A parabolic quantum dot with Dresselhaus coupling in a magnetic field

An electron in the continuum plane has H = ½π² + ½r² + 0.75(σ_xπ_x − σ_yπ_y) + ½σ_z, with π = p + 0.75(−y, x) for a field B = 1.5, Pauli matrices σ and ħ = m = e = 1. Enclose E, the lowest level with J = L_z − σ_z/2 = −1/2.

Bounds, including intermediate ones, are rounded outwards (lower ones down, upper ones up). Relative gaps and percentages come from the printed numbers.

The Fock–Darwin frequencies are Ω = √(1 + 0.5625) = 1.25 and Ω ± B/2 = 2 and 0.5. With n₊ and n₋ circular quanta, L_z = n₊ − n₋ and the energy is 1.25 + 2n₊ + ½n₋ + ½σ_z. The coupling raises n₊ while turning ↓ to ↑, with the squared element (0.75·2)²(n₊ + 1)/1.25 = 1.8(n₊ + 1), and raises n₋ while turning ↑ to ↓, with 0.1125(n₋ + 1). The sector is a chain with energies aᵢ and bonds bᵢ from i to i + 1:
i | n₊, n₋, spin | aᵢ | bᵢ²
0 | 0, 0, ↑ | 1.75 | 0.1125
1 | 0, 1, ↓ | 1.25 | 1.8
2 | 1, 1, ↑ | 4.25 | 0.225
3 | 1, 2, ↓ | 3.75 | 3.6
4 | 2, 2, ↑ | 6.75 | 0.3375
5 | 2, 3, ↓ | 6.25 | 5.4
6 | 3, 3, ↑ | 9.25 | 0.45
7 | 3, 4, ↓ | 8.75 | 7.2

Read as a gauge field, the coupling costs 0.5625, and the diamagnetic inequality gives H ≥ 1 − 0.5625 − 0.5 = −0.0625. Completing a square on each mode instead leaves 1.25 − 0.5 − 0.9 for ↓ and 1.25 + 0.5 − 0.225 for ↑, so H ≥ −0.15.

Cutting the chain gives upper bounds. For lower bounds, Cauchy–Schwarz trades each bond b of the tail for shifts −w and −b²/w of its two sites. If the tail then stays above ε, there are at most as many levels below ε as negative pivots dᵢ = aᵢ − ε − bᵢ²/dᵢ₊₁.

Keep 3 sites, with w alternating between 0.095 and 0.72 from b₂ on. Site 3 becomes 3.75 − 0.72 − 0.225/0.095 ≥ 0.661, and site 4 becomes 6.75 − 0.095 − 3.6/0.72 ≥ 1.655. Every two sites these rise by 1.3 and 0. At ε = 0.637:
  d₂ = 3.613 − 0.095 ≈ 3.518
  d₁ = 0.613 − 1.8/3.518 ≈ 0.101346
  d₀ = 1.113 − 0.1125/0.101346 ≈ 0.0029
With no negative pivots, E ≥ 0.637. The plain cut at ε = 0.649 has
  d₂ = 3.601
  d₁ = 0.601 − 1.8/3.601 ≈ 0.10114
  d₀ = 1.101 − 0.1125/0.10114 ≈ −0.011
With one negative pivot, E ≤ 0.649.

Keep 6 sites, with w alternating between 0.72 and 0.061 from b₅ on. Site 6 becomes 9.25 − 0.061 − 5.4/0.72 ≥ 1.6890000, and site 7 becomes 8.75 − 0.72 − 0.45/0.061 ≥ 0.6529508. Every two sites these rise by 0 and 0.66. At ε = 0.6378728:
  d₅ = 5.6121272 − 0.72 ≈ 4.892
  d₄ = 6.1121272 − 0.3375/4.892 ≈ 6.04314
  d₃ = 3.1121272 − 3.6/6.04314 ≈ 2.51641
  d₂ = 3.6121272 − 0.225/2.51641 ≈ 3.5227141
  d₁ = 0.6121272 − 1.8/3.5227141 ≈ 0.10115755
  d₀ = 1.1121272 − 0.1125/0.10115755 ≈ 0.00000062
With no negative pivots, E ≥ 0.6378728. The plain cut at ε = 0.6378765 has
  d₅ = 5.6121235
  d₄ = 6.1121235 − 0.3375/5.6121 ≈ 6.051986
  d₃ = 3.1121235 − 3.6/6.051986 ≈ 2.5172774
  d₂ = 3.6121235 − 0.225/2.5172774 ≈ 3.52274122
  d₁ = 0.6121235 − 1.8/3.52274122 ≈ 0.101157781
  d₀ = 1.1121235 − 0.1125/0.101157781 ≈ −0.00000054
With one negative pivot, E ≤ 0.6378765.

In exact arithmetic, with gaps relative to the oscillator energy 1.25:
sites | first w | lower | upper | relative gap | seconds
1 | 1.4 | 0.3 | 1.8 | 1.2 | 0.02
2 | 0.72 | 0.44 | 1.09 | 0.52 | 0.04
3 | 0.095 | 0.637 | 0.649 | 0.0096 | 0.04
4 | 0.72 | 0.6373 | 0.6399 | 0.0021 | 0.04
5 | 0.069 | 0.637872 | 0.637901 | 2.3e-5 | 0.04
6 | 0.72 | 0.6378728 | 0.6378765 | 3.0e-6 | 0.04
8 | 0.72 | 0.6378733469 | 0.6378733493 | 1.9e-9 | 0.04

The eigenstate's weights on sites 0 to 5 are about 0.0732, 0.8053, 0.1168, 0.0042, 4.1e-4 and 5.6e-6 (uncertified). They give ⟨σ_z⟩ ≈ −0.619. Second-order perturbation theory from site 1 gives 1.25 − 0.1125/0.5 − 1.8/3 ≈ 0.425, which is below the best lower bound by 17% of 1.25.

The lowest level at six values of J:
J | without the coupling | lower | upper
3/2 | 2.75 | 1.82298 | 1.82299
1/2 | 0.75 | 0.23154 | 0.23155
−1/2 | 1.25 | 0.63787 | 0.63788
−3/2 | 1.75 | 1.05643 | 1.05644
−5/2 | 2.25 | 1.48338 | 1.48339
−7/2 | 2.75 | 1.91654 | 1.91655
Of these, J = 1/2 is the lowest.